Frustrating spins 7/2 on a tetrahedron with a dangling site

All 5 sites have spin s = 7/2. H = Σ J Sᵢ·Sⱼ over 7 bonds:
J = 3 on 4–5
J = 1 on 1–2, 1–4, 2–3, 3–4
J = x on 1–3, 2–4
As x rises from 0, bound the first point x* at which the ground state's total spin changes.

Bounds are rounded outwards (lower ones down, upper ones up), and the intercepts and slopes of the states' lines are rounded up. Percentages come from the printed bounds.

Write H = A + xB. For x ≤ 0, Lieb–Mattis applies to the sublattices {1,3,5} and {2,4}, of spins 3×7/2 = 21/2 and 2×7/2 = 7, so S = 7/2. Let E be the lowest energy with S = 7/2, and F that of the other 17 sectors. Certified diagonalization (0.1 s) gives, at x = 0:
S | multiplets | energy ≥ | slope ⟨B⟩ ≤
1/2 | 80 | −75.444 | 5.509
3/2 | 154 | −82.279 | 10.584
5/2 | 216 | −89.118 | 16.664
7/2 | 260 | −95.968 | 23.739
9/2 | 280 | −92.046 | 22.668
11/2 | 280 | −87.177 | 21.418
13/2 | 264 | −81.323 | 19.995
The 11 sectors left out have energy ≥ −74.436.

Split B into solvable pieces:
  S₁·S₃ ≥ −(7/2)×(7/2 + 1) = −15.75
  S₂·S₄ ≥ −(7/2)×(7/2 + 1) = −15.75
So B ≥ −15.75 − 15.75 = −31.5. By Weyl, F ≥ −92.046 − 31.5x while E's state at x = 0 gives E ≤ −95.967 + 23.739x, so x* ≥ 3.921/55.239 ≥ 0.0709.

E and F are concave, so they lie above their chords and below their states' lines ⟨A⟩ + x⟨B⟩. The spin holds while one of E's lines is under F's chords, and has changed once one of F's lines is under E's chords. A coarse scan first finds the spin changed at x = 1, so start there.
x = 1: E ≥ −72.834 with line −44.566 − 28.267x, and F ≥ −73.247 (S = 5/2) with line −46.992 − 26.254x.
  −95.967 + 23.739x minus F's chord is −3.921 at 0 and 1.019 at 1, so x* ≥ 1×3.921/4.94 ≥ 0.79.
  −46.992 − 26.254x minus E's chord is 48.976 at 0 and −0.412 at 1, so x* ≤ 1×48.976/49.388 ≤ 1.00.
x = 0.9: E ≥ −75.053 with line −95.186 + 22.372x, and F ≥ −74.699 (S = 5/2) with line −88.023 + 14.806x.
  [0, 0.9] is safe: at worst, at 0.9, −75.051 < −74.699.
  −95.186 + 22.372x minus F's chord is −0.3522 at 0.9 and 0.433 at 1, so x* ≥ 0.9 + 0.1×0.3522/0.7852 ≥ 0.9448.
  −88.023 + 14.806x minus E's chord is 0.3554 at 0.9 and −0.383 at 1, so x* ≤ 0.9 + 0.1×0.3554/0.7384 ≤ 0.9482.
x = 0.95: E ≥ −73.938 with line −95.0198 + 22.1915x, and F ≥ −73.9652 (S = 5/2) with line −87.7647 + 14.5259x.
  −95.0198 + 22.1915x minus F's chord is −0.34845 at 0.9 and 0.027325 at 0.95, so x* ≥ 0.9 + 0.05×0.34845/0.375775 ≥ 0.9463.
  −87.7647 + 14.5259x minus E's chord is 0.36161 at 0.9 and −0.027095 at 0.95, so x* ≤ 0.9 + 0.05×0.36161/0.388705 ≤ 0.9466.

So 0.9463 ≤ x* ≤ 0.9466. The width is 0.032% of the lower end, and Weyl's bound reached 7.5% of that end. To first order in x, S = 5/2 would cross at (−89.118 + 95.968)/(23.739 − 16.664) ≈ 0.968. Classical spins start to cant near 1.00. Further diagonalization finds a ground state with S = 5/2 at x = 0.949 and 1; S = 7/2 at x = 1.5, 2, 3, 5 and 10.